An exciton in a dielectric quantum well

Both carriers lie in the midplane of a slab of width L = 0.5, with 7/3 times its surroundings' permittivity, so v = 1/r + 2Σ 0.4ⁿ/√(r² + 0.25n²) over n ≥ 1. In excitonic units the relative motion in the continuum plane has H = −½∇² + V, with V = −v. Enclose E, the second level with angular momentum m = 0.

Bounds are rounded outwards (lower ones down, upper ones up), and coefficients so as to lower each tangent and raise the parabola. Gaps and percentages come from the printed numbers.

Near 0, v ≈ 1/r + 2.043, and far out v ≈ (7/3)/r − (35/54)/r³. Since V ≥ −(7/3)/r, the Coulomb level with one node, n = 3/2, gives E ≥ −(7/3)²/(2·1.5²) = −98/81. V is convex in 1/r, so it lies above its tangent at r = 1.2, −0.242 − 1.815/r. Hence E ≥ −0.242 − 1.815²/(2·1.5²) ≥ −0.975. V is concave in r², so it lies below the parabola −0.833 + 0.01624r² that touches at r = 4.1. Its frequency is ω = √0.03248, so E ≤ −0.833 + 3ω ≤ −0.292.

Some values, each from the unrounded v:
r | r·v | V | tangent | parabola
0.07 | 1.14 | −16.3 | −26.2 | −0.833
0.2 | 1.38 | −6.92 | −9.32 | −0.832
0.6 | 1.85 | −3.08 | −3.27 | −0.827
1 | 2.05 | −2.05 | −2.06 | −0.817
2 | 2.22 | −1.11 | −1.15 | −0.768
3 | 2.27 | −0.758 | −0.847 | −0.687
6 | 2.32 | −0.386 | −0.545 | −0.248
10 | 2.33 | −0.233 | −0.424 | 0.791

Temple's E ≥ ⟨H⟩ − variance/(ρ − ⟨H⟩) needs a floor ρ under all but two levels of m = 0. The tangent at r = 2.9, with n = 5/2, gives −0.036 − 2.168²/(2·2.5²) ≥ −0.4121. That is used as ρ.

Lehmann's and Ritz's bounds from (1 + (α − 2)r)exp(−αr), with a geometric sequence of α chosen afresh in each row. The moments (uncertified) are Ritz's, and the variance is that of the mixture with the highest Temple bound. Gaps are relative to the binding at the best upper bound.
functions | first α | ratio | ⟨r⟩ | ⟨v⟩ | variance | lower | upper | gap/binding | seconds, given the α
2 | 1.2 | 1.5 | 2.25 | 1.39 | 3.3e-4 | −0.77578 | −0.77485 | 0.0012 | 0.1
3 | 1.2 | 1.5 | 2.24 | 1.39 | 3.2e-4 | −0.77572 | −0.77488 | 0.0011 | 0.04
4 | 1 | 1.5 | 2.24 | 1.40 | 2.1e-4 | −0.77527 | −0.77474 | 6.8e-4 | 0.05
6 | 1 | 1.3 | 2.23 | 1.40 | 5.5e-6 | −0.774922 | −0.774906 | 2.1e-5 | 0.05
9 | 0.9 | 1.3 | 2.23 | 1.40 | 1.1e-7 | −0.77490756 | −0.77490731 | 3.2e-7 | 0.08

So −0.77490756 ≤ E ≤ −0.77490731. Half of the variance comes from r < 0.27 with two functions, and from r < 4.3 with 9. Relative to the binding energy, the earlier lower bounds fall short of the best upper one by 56% (Coulomb) and 26% (tangent).

Varying L:
L | tangent | parabola | lower | upper
0.175 | −1.148 | −0.3 | −0.92161 | −0.92159
0.35 | −1.05 | −0.297 | −0.82799 | −0.82798
0.5 | −0.975 | −0.292 | −0.77491 | −0.77490
0.7 | −0.892 | −0.285 | −0.72186 | −0.72185
1.4 | −0.705 | −0.26 | −0.60469 | −0.60468